Exactly solvable pieces for the spin-1/2 Heisenberg model on a partly bond-decorated martini lattice, J = (1, 1, 1)

Spins 1/2 sit on the infinite martini lattice with an extra site on each bond of one kind. Its 2D cell has seven sites (A1 to A3, B, C1 to C3), and C1(0,1) is C1 shifted by (0,1) cells. Each cell's nine bonds form three symmetry classes:
class 1, J₁ = 1: A1–A2, A1–A3, A2–A3 (original bonds, making triangles)
class 2, J₂ = 1: A1–C1, A2–C2, A3–C3 (making dimers)
class 3, J₃ = 1: B–C1(0,1), B–C2(1,0), B–C3 (making three-arm stars)
H = Σ J Sᵢ·Sⱼ counts each bond once, with ħ = 1. Bound the ground-state energy per site, e.

Decimal bounds are rounded outwards (lower ones down, upper ones up). Gaps and percentages come from the printed numbers.

Let cₖ be the mean of ⟨S·S⟩ over class k. The classes have 3/7, 3/7 and 3/7 bonds per site, so e = (3/7)c₁ + (3/7)c₂ + (3/7)c₃. An operator inequality on a small piece, averaged over its symmetry copies, constrains c₁, c₂ and c₃ in any state. Minimizing e under such constraints gives a lower bound. A piece's sites are numbered as listed, and a sum of spins shares its letter with its quantum number.

Single bonds allow −3/4 ≤ c₁, c₂, c₃ ≤ 1/4, so e ≥ −27/28, with the optimum c = (−3/4, −3/4, −3/4).

Stars.
(a) On the two-arm star {C1, A1, B(0,−1)}, K = S₂+S₃ and T = S₁+K give S₁·K = (1/2)T(T+1) − (1/2)K(K+1) − 3/8, with minimum −1 at (K, T) = (1, 1/2) (next 0 at (0, 1/2), then 1/2 at (1, 3/2)). Its bonds 1–2 (class 2) and 1–3 (class 3) give c₂ + c₃ ≥ −1, which the last optimum's −3/2 violates.
(b) On the three-arm star {B, C3, C1(0,1), C2(1,0)}, K = S₂+S₃+S₄ and T = S₁+K give S₁·K = (1/2)T(T+1) − (1/2)K(K+1) − 3/8, with minimum −5/4 at (K, T) = (3/2, 1) (next −3/4 at (1/2, 0), then 1/4 at (1/2, 1)). Its three bonds of class 3 give 3c₃ ≥ −5/4, which the last optimum's −9/4 violates.
(c) The three-arm star {A1, A2, A3, C1} has the levels of (b). Its bonds 1–2, 1–3 (class 1) and 1–4 (class 2) give 2c₁ + c₂ ≥ −5/4, which the last optimum's −9/4 violates.
By (a), (b) and (c), e = (3/14)(c₂ + c₃) + (1/14)(3c₃) + (3/14)(2c₁ + c₂) ≥ −3/14 − 5/56 − 15/56 = −4/7, now at c = (−1/3, −7/12, −5/12).

Simplices.
(d) On the triangle {A1, A2, A3}, T = S₁+S₂+S₃ gives S₁·S₂ + S₁·S₃ + S₂·S₃ = (1/2)T(T+1) − 9/8, with minimum −3/4 at T = 1/2 (next 3/4 at 3/2). Its three bonds of class 1 give 3c₁ ≥ −3/4, which the last optimum's −1 violates.
By (a) and (d), e = (3/7)(c₂ + c₃) + (1/7)(3c₁) ≥ −3/7 − 3/28 = −15/28, now at c = (−1/4, −3/4, −1/4).

Pieces with weighted inner bonds.
(e) On the tailed triangle {A1, C1, A2, A3}, K = S₃+S₄, L = S₂+K and T = S₁+L give 2S₁·L + S₃·S₄ = T(T+1) − L(L+1) + (1/2)K(K+1) − 3/2, with minimum −9/4 at (K, L, T) = (0, 1/2, 0) and (1, 3/2, 1) (next −5/4 at (1, 1/2, 0)). Its bonds 1–3, 1–4, 3–4 (class 1) and 1–2 (class 2), counted with their weights, give 5c₁ + 2c₂ ≥ −9/4, which the last optimum's −11/4 violates.
By (a), (b) and (e), e = (9/35)(c₂ + c₃) + (2/35)(3c₃) + (3/35)(5c₁ + 2c₂) ≥ −9/35 − 1/14 − 27/140 = −73/140, now at c = (−13/60, −7/12, −5/12).

Trial states give upper bounds.
Point the spins in a plane, with A1 at 0°, A2 at 120°, A3 at 240°, B at 240°, C1 at 180°, C2 at 300°, C3 at 60°, and turn them by 120° and 240° per cell along the two axes. Then c₁ = (1/4)cos 120°, c₂ = (1/4)cos 180° and c₃ = (1/4)cos 180°, so e ≤ −15/56 < −0.2678.
Put A2, C1 and C3 down and A1, A3, B and C2 up, reversing with each step along the first axis. Then 2 of 3, 3 of 3 and 3 of 3 bonds are antiparallel, so c = (−1/12, −1/4, −1/4) and e ≤ −1/4 = −0.25.
On each antiparallel bond, with i up and j down, now apply exp(−2iθ SˣᵢSʸⱼ), and write s = sin θ, u = cos θ. These gates commute, and a partner of spin S shortens a site's mean spin by u^(2S). Summing 2S over a site's partners gives m = 2 (A1, A3, C1, C2, C3) and 3 (A2, B). With g = uᵐ⁻¹, a gated bond's ⟨S·S⟩ is multiplied by gᵢgⱼ + s(gᵢ + gⱼ), and any other's by u^(2S) for each partner that its ends don't share:
  c₁ = (1/12)u² − (1/6)u³ − (1/6)su − (1/6)su²
  c₂ = −(1/6)u² − (1/12)u³ − (5/12)su − (1/12)su²
  c₃ = −(1/4)u³ − (1/4)su − (1/4)su²
At s = 0.47, c ≈ (−0.1799, −0.3905, −0.3672) and e ≤ −0.4018.
Or isolate the bonds {A1, C1}, {A2, C2}, {A3, C3}, {B, C1(0,1)}, {A1(0,1), A3(0,1)}, {A2(0,1), C2(0,1)} and {B(0,1), C3(0,1)}, repeated by (1,0) and (1,−2). Rotation-averaged ground states make all other bonds vanish. So e ≤ (−7 × 3/4)/14 = −3/8 = −0.375.

Each row keeps the pieces above it, except in the last column. Gaps run from the exact fractions above to the −0.4018 of the gated state, relative to its magnitude.
pieces added | inequalities kept for these pieces (the strongest for each left side) | e ≥ | gap | e ≥ from these and single bonds
single bonds | 6 | −0.9643 | 140% | −0.9643
stars | 5 | −0.5715 | 42% | −0.5715
simplices | 1 | −0.5358 | 33% | −0.7500
pieces with weighted inner bonds | 3 | −0.5215 | 30% | −0.7072
The last column also rests on:
  for simplices, e = (3/7)c₂ + (3/7)c₃ + (1/7)(3c₁) ≥ −9/28 − 9/28 − 3/28 = −3/4
  for pieces with weighted inner bonds, e = (9/35)c₂ + (3/7)c₃ + (3/35)(5c₁ + 2c₂) ≥ −27/140 − 9/28 − 27/140 = −99/140
Of the inequalities kept in all rows together, four aren't printed above, as no bound in the table needs them.

So −0.5215 ≤ e ≤ −0.4018. The gated state leaves slack 0.2423 in (a), 0.1484 in (b) and 0.5695 in (e). Multiplied by 9/35, 2/35 and 3/35, that is 52%, 7% and 41% of the gap of 0.1197. With e ≤ −0.4018, the inequalities above force −0.250 ≤ c₁ ≤ 0.063; c₂ ≤ −0.270; −0.417 ≤ c₃ ≤ −0.037. Separable pairs have c₂ ≥ −1/4, so there are entangled bonds in class 2.

Varying J₃ alone needs no new inequality. The bound is then a broken line:
J₃ | optimal c | e ≥
0 to 3/5 | (−3/20, −3/4, −1/4) | −27/70 − (3/28)J₃
3/5 to 2 | (−13/60, −7/12, −5/12) | −12/35 − (5/28)J₃